Random isotopes in a harmonic dimerized chain: the zero-point energy

Atoms of mass 1 on the infinite dimerized chain (odd and even bonds alternate) have one displacement x each. A site has 1 odd bond and 1 even bond. A bond costs ½K(x_i − x_j)², with K = 1 (odd) and 2 (even), and each site has a tether x². Independently, with probability 1/3, each atom has its mass multiplied by 1/2.
Bound the quantum ground-state energy per atom, e, with ħ = 1.

Bounds and ranges, including those in percent, are rounded outwards (lower ends down, upper ends up). Gaps and other percentages come from the printed bounds.

Let ξ = 1 or 2 be the factor on an atom's inverse mass, so that ξ_k = ⟨ξᵏ⟩ = 4/3, 2, 10/3, 6, 34/3. With D the force-constant matrix in mass-weighted coordinates, e = ½ tr √D per atom. This is 1.087323 to 1.087324 if every ξ = 1, and 1.537707 to 1.537708 if every ξ = 2. It is jointly concave in the ξ's and, as a trace norm, jointly convex in their square roots. By Jensen's inequality, the uniform crystal with ξ = 4/3 gives e ≤ 1.2556, and that with ξ = 1.295 ≤ ⟨√ξ⟩² gives e ≥ 1.2373. The latter is also the energy of two pure domains, up to rounding.

At most μ₀ = 1 mode per atom can have ω > 0. The moments μ_k = tr Dᵏ per atom are sums over closed walks on the atoms. Staying has the weight 5/m, and stepping along a bond −K/m. Using one atom j times brings a factor ξ_j:
μ₁ = 5ξ₁ = 20/3
μ₂ = 25ξ₂ + 5ξ₁² = 530/9
μ₃ = 125ξ₃ + 75ξ₁ξ₂ = 1850/3
μ₄ = 625ξ₄ + 500ξ₁ξ₃ + 267ξ₂² + 16ξ₁²ξ₂ = 63874/9
μ₅ = 3125ξ₅ + 3125ξ₁ξ₄ + 3550ξ₂ξ₃ + 200ξ₁²ξ₃ + 200ξ₁ξ₂² = 2331050/27

Now 2e sums ω over the modes, and μ_k sums ω²ᵏ. By Hölder's inequality, e ≤ ½√(μ₀μ₁) ≤ 1.2910 and e ≥ ½√(μ₁³/μ₂) ≥ 1.1215. Polynomials that are nonnegative for ω ≥ 0 and have no odd power beyond ω, summed over the modes, do better:
(ω − 2)²(ω − 3)²(ω² + 10ω + 31) = ω⁶ − 32ω⁴ + 583ω² − 1500ω + 1116 ≥ 0, so 3000e ≤ 1116μ₀ + 583μ₁ − 32μ₂ + μ₃, or e ≤ 1.2450.
ω(ω − 3)⁴(ω³ + 12ω² + 52.2ω + 86.4) = ω⁸ − 37.8ω⁶ + 567ω⁴ − 5103ω² + 6998.4ω ≥ 0, so 13996.8e ≥ 5103μ₁ − 567μ₂ + 37.8μ₃ − μ₄, or e ≥ 1.2033.

Such polynomials with n double roots need the moments up to μ_2n, and the best roots are Gauss nodes. The moments are exact, from an expansion in the fluctuations of ξ with the listed number of terms.
n | μ_2n/μ_(2n−1) | terms | e ≥ | e ≤ | gap/upper bound | seconds from n − 1 to n
2 | 11.5 | 106 | 1.2181 | 1.2416 | 1.9% | 0.002
3 | 12.6 | 290 | 1.2340 | 1.2384 | 0.36% | 0.002
4 | 13.2 | 726 | 1.23734 | 1.23802 | 0.055% | 0.004
5 | 13.6 | 1664 | 1.237812 | 1.237961 | 0.012% | 0.005
6 | 13.9 | 3712 | 1.237929 | 1.237954 | 0.0020% | 0.009
7 | 14.1 | 7960 | 1.237947 | 1.237953 | 0.00048% | 0.02
In all, 1.237947 ≤ e ≤ 1.237953.

The random mixture lies 0.040% to 0.041% above two pure domains, so zero-point motion strictly favours demixing. At other probabilities, with n = 14:
probability | μ₁ | μ₂ | e ≥ | e ≤ | excess over domains
0.1 | 5.5 | 38.55 | 1.132564 | 1.132565 | 0.017% to 0.018%
0.25 | 6.25 | 51.5625 | 1.200342 | 1.200343 | 0.035% to 0.036%
0.5 | 7.5 | 73.75 | 1.313080 | 1.313081 | 0.042% to 0.044%
0.75 | 8.75 | 96.5625 | 1.425536 | 1.425537 | 0.029% to 0.030%
0.9 | 9.5 | 110.55 | 1.492873 | 1.492874 | 0.013% to 0.014%